Antiferromagnetic spin-1 bosons on the ABB chain at filling 1/2

Each site of the infinite ABB chain (the pattern A, B, B repeats) holds any number of spin-1 bosons, with Cartesian components a, b, c, total number n and total spin S. An A site (1/3 of all) has 2 AB bonds, and a B site has 1 AB bond and 1 BB bond.
H = −Σ_AB K_ij − Σ_BB K_ij + Σ u_i, with K_ij = a_i†a_j + b_i†b_j + c_i†c_j + h.c. and u = ¾n(n − 1) + 0.075(S² − 2n), to which B sites add n.
Bound e, the lowest energy per site at mean density ⟨n⟩ = 1/2.

Bounds and percentage ranges are rounded outwards (lower ends down, upper ends up). Gaps and other percentages come from the printed numbers.

Anderson's bound writes H as a sum of overlapping cluster Hamiltonians h, each at least its lowest level. A chemical potential handles the density: replacing u by v = u + n shifts e by 0.5. Each h conserves N = Σ n, so small N can be diagonalized (levels at or near the minimum are rounded down, to certified floors). For the tail of large N, h is bounded by a sum of one-site floors, since ±K_ij ≤ n_i + n_j, and S² ≥ 0 gives u ≥ −0.9n + ¾n² before the shift on B.
An AB bond, from A to B, has h = −K₁₂ + ½v₁ + ½v₂. For N = 0…3 the lowest levels are 0, −0.2808, −0.268, 0.169. For whole n the floor is 0.375n² − 0.95n ≥ 0.7n − 1.8 on A and 0.375n² − 0.45n ≥ 0.7n − 0.8 on B, so h ≥ 0.7N − 2.6, which is at least 0.2 from N = 4 on.
A BB bond has h = −K₁₂ + ½(v₁ + v₂). For N = 0…2 the lowest levels are 0, −0.0001, 0.278. For whole n the floor is 0.375n² − 0.45n ≥ 0.7n − 0.8 on each end, so h ≥ 0.7N − 1.6, which is at least 0.5 from N = 3 on.
So e ≥ −0.5 + 2/3 × (−0.2808) + 1/3 × (−0.0001) ≥ −0.688.

Trial states bound e from above. The best Gutzwiller product of one-site states that was found has probabilities P(0), P(1), … ≈ 0.435, 0.453, 0.103, 0.009, <0.001, … with a condensate amplitude of 0.80 on A, and 0.641, 0.314, 0.043, 0.002, <0.001, … with a condensate amplitude of 0.63 on B. From its unrounded amplitudes, on-site energy 0.386 and hopping −0.941 give e ≤ −0.555. Products of clusters of 2 sites, holding 1/2 of the AB bonds and 1/2 of the BB bonds, give −0.564. Matrix-product states of bond dimension 2, 4 and 8 give −0.587, −0.591 and −0.592.

In the table, a cluster's bonds first have equal weights within a class, each with its share of its ends. Then each u, n and bond gets its own weight. The chemical potential is optimized for every entry. Sectors up to the listed N (lower for a row's smaller clusters) are certified one by one, on symmetric states, which hold the lowest level by Perron–Frobenius. A star is all the bonds at one site. Gaps from the reweighted bounds to −0.592 are relative to T = 0.937, the size of the hopping energy in the matrix-product state.
clusters | sites | N ≤ | states in the largest sector | e ≥ (equal) | e ≥ (reweighted) | gap | seconds
bonds | 2, 2 | 11 | 4368 | −0.688 | −0.683 | 9.7% | 0.7
stars | 3, 3 | 7 | 6435 | −0.661 | −0.643 | 5.4% | 0.9
pairs of adjacent bonds of one class + BB bonds | 3, 2 | 7 | 3312 | −0.672 | −0.646 | 5.8% | 0.3
4 consecutive sites | 4, 4 | 8 | 75582 | −0.641 | −0.631 | 4.2% | 13

Once averaged over the lattice's symmetries, a state has the same ⟨n⟩, ⟨u⟩ and ⟨K⟩ throughout each class, and reweighting exploits that. The optimum of the equally weighted 4 consecutive sites has these uncertified averages:
part | averages | its best share of the class's u or K
α: 2 A sites of degree 1 | ⟨n⟩ = 0.63, ⟨u⟩ = 0.06 | 0.98
β: 2 B sites of degree 2 | ⟨n⟩ = 0.38, ⟨u⟩ = 0.41 | 0.99
2 AB bonds α–β | ⟨K⟩ = 0.97 | 0.98
1 BB bond β–β | ⟨K⟩ = 0.74 | 0.99
γ: 1 B site of degree 1 | ⟨n⟩ = 0.50, ⟨u⟩ = 0.55 | <0.01
δ: 1 A site of degree 2 | ⟨n⟩ = 0.80, ⟨u⟩ = 0.15 | 0.02
ε: 1 B site of degree 2 | ⟨n⟩ = 0.41, ⟨u⟩ = 0.44 | 0.01
ζ: 1 B site of degree 1 | ⟨n⟩ = 0.29, ⟨u⟩ = 0.31 | <0.01
1 AB bond γ–δ | ⟨K⟩ = 1.25 | 0.01
1 AB bond δ–ε | ⟨K⟩ = 1.12 | 0.01
1 BB bond ε–ζ | ⟨K⟩ = 0.69 | 0.01
After reweighting, and leaving out any cluster whose bonds get almost no weight, ⟨u⟩ = 0.09 on A sites, ⟨u⟩ = 0.45 on B sites, ⟨K⟩ = 1.04 on AB bonds and ⟨K⟩ = 0.79 on BB bonds. Leaving the weights of n, of u or of the bonds unoptimized gives −0.632, −0.634 or −0.634. With all weights free, also making equivalent sites agree on every P(n) up to n = 4 gives −0.630. Thus −0.630 ≤ e ≤ −0.592, and the Gutzwiller bound is too high by 3.9% to 8.1% of T.

With the hopping scaled by s, using reweighted stars:
s | e ≥ | Gutzwiller e ≤
1/4 | 0.028 | 0.072
1/2 | −0.177 | −0.106
3/4 | −0.406 | −0.324
5/4 | −0.886 | −0.793
3/2 | −1.130 | −1.034
2 | −1.623 | −1.522
As e is concave in s, the true hopping energy at s = 1 is at least (−1.623 + 0.592)/1 = −1.031 and at most (−0.592 + 0.177)/0.5 = −0.83.